Exactly solvable pieces for the spin-1 Heisenberg model on a modulated face-centred cubic lattice, J = (1, 1, −1/4, −1/3)

Spins 1 sit on an infinite face-centred cubic lattice with a periodic pattern of couplings. Its 3D cell has four sites (A1 to A4), and A3(0,1,−1) is A3 shifted by (0,1,−1) cells. Each cell's 24 bonds form four symmetry classes:
class 1, J₁ = 1: A1–A4, A2–A3(0,1,−1) (making dimers)
class 2, J₂ = 1: A1–A2, A1–A2(1,0,0), A1–A2(0,0,1), A1–A2(1,0,1), A1–A3, A1–A3(1,0,0), A1–A3(0,1,0), A1–A3(1,1,0), A2–A4, A2–A4(−1,0,0), A2–A4(0,1,0), A2–A4(−1,1,0), A3–A4, A3–A4(−1,0,0), A3–A4(0,0,1), A3–A4(−1,0,1) (making a connected net)
class 3, J₃ = −1/4: A1–A4(0,1,0), A1–A4(0,0,1), A2–A3(0,1,0), A2–A3(0,0,−1) (making chains)
class 4, J₄ = −1/3: A1–A4(0,1,1), A2–A3 (making dimers)
H = Σ J Sᵢ·Sⱼ counts each bond once, with ħ = 1. Bound the ground-state energy per site, e.

Decimal bounds are rounded outwards (lower ones down, upper ones up). Gaps and percentages come from the printed numbers.

Let cₖ be the mean of ⟨S·S⟩ over class k. The classes have 1/2, 4, 1 and 1/2 bonds per site, so e = (1/2)c₁ + 4c₂ − (1/4)c₃ − (1/6)c₄. An operator inequality on a small piece, averaged over its symmetry copies, constrains c₁, c₂, c₃ and c₄ in any state. Minimizing e under such constraints gives a lower bound. A piece's sites are numbered as listed, and a sum of spins shares its letter with its quantum number.

Single bonds allow −2 ≤ c₁, c₂, c₃, c₄ ≤ 1, so e ≥ −113/12, with the optimum c = (−2, −2, 1, 1).

Stars.
(a) On the nine-arm star {A1, A2, A3, A4, A2(1,0,0), A2(0,0,1), A3(1,0,0), A3(0,1,0), A2(1,0,1), A3(1,1,0)}, K = S₂+…+S₁₀ and T = S₁+K give S₁·K = (1/2)T(T+1) − (1/2)K(K+1) − 1, with minimum −10 at (K, T) = (9, 8) (next −9 at (8, 7), then −8 at (7, 6)). Its bonds 1–4 (class 1) and 1–2, 1–3, 1–5, 1–6, 1–7, 1–8, 1–9, 1–10 (class 2) give c₁ + 8c₂ ≥ −10, which the last optimum's −18 violates.
By c₃ ≤ 1, c₄ ≤ 1 and (a), e = (1/4)(−c₃) + (1/6)(−c₄) + (1/2)(c₁ + 8c₂) ≥ −1/4 − 1/6 − 5 = −65/12, now at c = (−1, −9/8, 1, 1).

Simplices.
(b) On the tetrahedron {A1, A2, A3, A4}, T = S₁+S₂+S₃+S₄ gives S₁·S₂ + S₁·S₃ + S₁·S₄ + S₂·S₃ + S₂·S₄ + S₃·S₄ = (1/2)T(T+1) − 4, with minimum −4 at T = 0 (next −3 at 1, then −1 at 2). Its bonds 1–4 (class 1), 1–2, 1–3, 2–4, 3–4 (class 2) and 2–3 (class 4) give c₁ + 4c₂ + c₄ ≥ −4, which the last optimum's −9/2 violates.
The new optimum also rests on a piece of an earlier kind.
(c) On the eight-arm star {A1, A2, A3, A2(1,0,0), A2(0,0,1), A3(1,0,0), A3(0,1,0), A2(1,0,1), A3(1,1,0)}, K = S₂+…+S₉ and T = S₁+K give S₁·K = (1/2)T(T+1) − (1/2)K(K+1) − 1, with minimum −9 at (K, T) = (8, 7) (next −8 at (7, 6), then −7 at (6, 5)). Its eight bonds of class 2 give 8c₂ ≥ −9, which the last optimum's −9 just meets.
By c₃ ≤ 1, c₄ ≤ 1, (c) and (b), e = (1/4)(−c₃) + (2/3)(−c₄) + (1/4)(8c₂) + (1/2)(c₁ + 4c₂ + c₄) ≥ −1/4 − 2/3 − 9/4 − 2 = −31/6, now at c = (−1/2, −9/8, 1, 1).

Complete multipartite pieces.
(d) On the complete bipartite graph of 2 + 4 sites {A1, A4, A2, A3, A2(1,0,0), A3(1,0,0)}, K = S₁+S₂, L = S₃+S₄+S₅+S₆ and T = K+L give K·L = (1/2)T(T+1) − (1/2)L(L+1) − (1/2)K(K+1), with minimum −10 at (K, L, T) = (2, 4, 2) (next −8 at (2, 3, 1)). Its eight bonds of class 2 give 8c₂ ≥ −10, which the last optimum's −9 satisfies.
They gain nothing, as c = (−1/2, −9/8, 1, 1) still satisfies all 13 inequalities kept for these pieces. The others aren't listed here.

Pieces with weighted inner bonds.
(e) On the 9-site piece {A1, A2, A3, A2(1,0,0), A3(1,0,0), A2(0,0,1), A3(0,1,0), A2(1,0,1), A3(1,1,0)}, K = S₆+S₇, L = S₈+S₉, M = S₂+S₃+S₄+S₅+K+L and T = S₁+M give 2S₁·M + S₈·S₉ + S₆·S₇ = T(T+1) − M(M+1) + (1/2)L(L+1) + (1/2)K(K+1) − 6, with minimum −16 at (K, L, M, T) = (1, 1, 6, 5), (1, 2, 7, 6) and (2, 2, 8, 7) (next −15 at (0, 1, 5, 4) and (0, 2, 6, 5)), up to swapping like groups of sites. Its bonds 6–7, 8–9 (class 1) and 1–2, 1–3, 1–4, 1–5, 1–6, 1–7, 1–8, 1–9 (class 2), counted with their weights, give 2c₁ + 16c₂ ≥ −16, which the last optimum's −19 violates.
By c₃ ≤ 1, c₄ ≤ 1 and (e), e = (1/4)(−c₃) + (1/6)(−c₄) + (1/4)(2c₁ + 16c₂) ≥ −1/4 − 1/6 − 4 = −53/12, now at c = (1/3, −25/24, 1, 1).

Trial states give upper bounds.
Put A2 and A3 down and A1 and A4 up in every cell. Then 0 of 2, 16 of 16, 0 of 4 and 0 of 2 bonds are antiparallel, so c = (1, −1, 1, 1) and e ≤ −47/12 < −3.9166.
On each antiparallel bond, with i up and j down, now apply exp(−2iθ SˣᵢSʸⱼ), and write s = sin θ, u = cos θ. These gates commute, and a partner of spin S shortens a site's mean spin by u^(2S). Summing 2S over a site's partners gives m = 16. With g = uᵐ⁻¹, a gated bond's ⟨S·S⟩ is multiplied by gᵢgⱼ + s(gᵢ + gⱼ), and any other's by u^(2S) for each partner that its ends don't share:
  c₁ = u¹⁶
  c₂ = −u³⁰ − 2su¹⁵
  c₃ = u¹⁶
  c₄ = u¹⁶
At s = 0.06, c ≈ (0.97156, −1.06414, 0.97156, 0.97156) and e ≤ −4.1755.

Each row keeps the pieces above it, except in the last column. Gaps run from the exact fractions above to the −4.1755 of the gated state, relative to its magnitude.
pieces added | inequalities kept for these pieces (the strongest for each left side) | e ≥ | gap | e ≥ from these and single bonds
single bonds | 8 | −9.4167 | 126% | −9.4167
stars | 35 | −5.4167 | 30% | −5.4167
simplices | 4 | −5.1667 | 24% | −5.9167
complete multipartite pieces | 13 | −5.1667 | 24% | −6.4167
pieces with weighted inner bonds | 483 | −4.4167 | 5.8% | −4.4167
The last column also rests on:
  for simplices, e = (1/2)(−c₁) + (1/4)(−c₃) + (7/6)(−c₄) + (c₁ + 4c₂ + c₄) ≥ −1/2 − 1/4 − 7/6 − 4 = −71/12
  for complete multipartite pieces, e = (1/2)c₁ + (1/4)(−c₃) + (1/6)(−c₄) + (1/2)(8c₂) ≥ −1 − 1/4 − 1/6 − 5 = −77/12
Of the inequalities kept in all rows together, 530 aren't printed above, as no bound in the table needs them.

So −4.4167 ≤ e ≤ −4.1755. The gated state leaves slack 0.0284 in c₃ ≤ 1, 0.0284 in c₄ ≤ 1 and 0.9169 in (e). Multiplied by 1/4, 1/6 and 1/4, that is 3%, 2% and 95% of the gap of 0.2412. With e ≤ −4.1755, the inequalities above force −1.125 ≤ c₂ ≤ −0.689; c₃ ≥ 0.035; c₄ ≥ −0.447.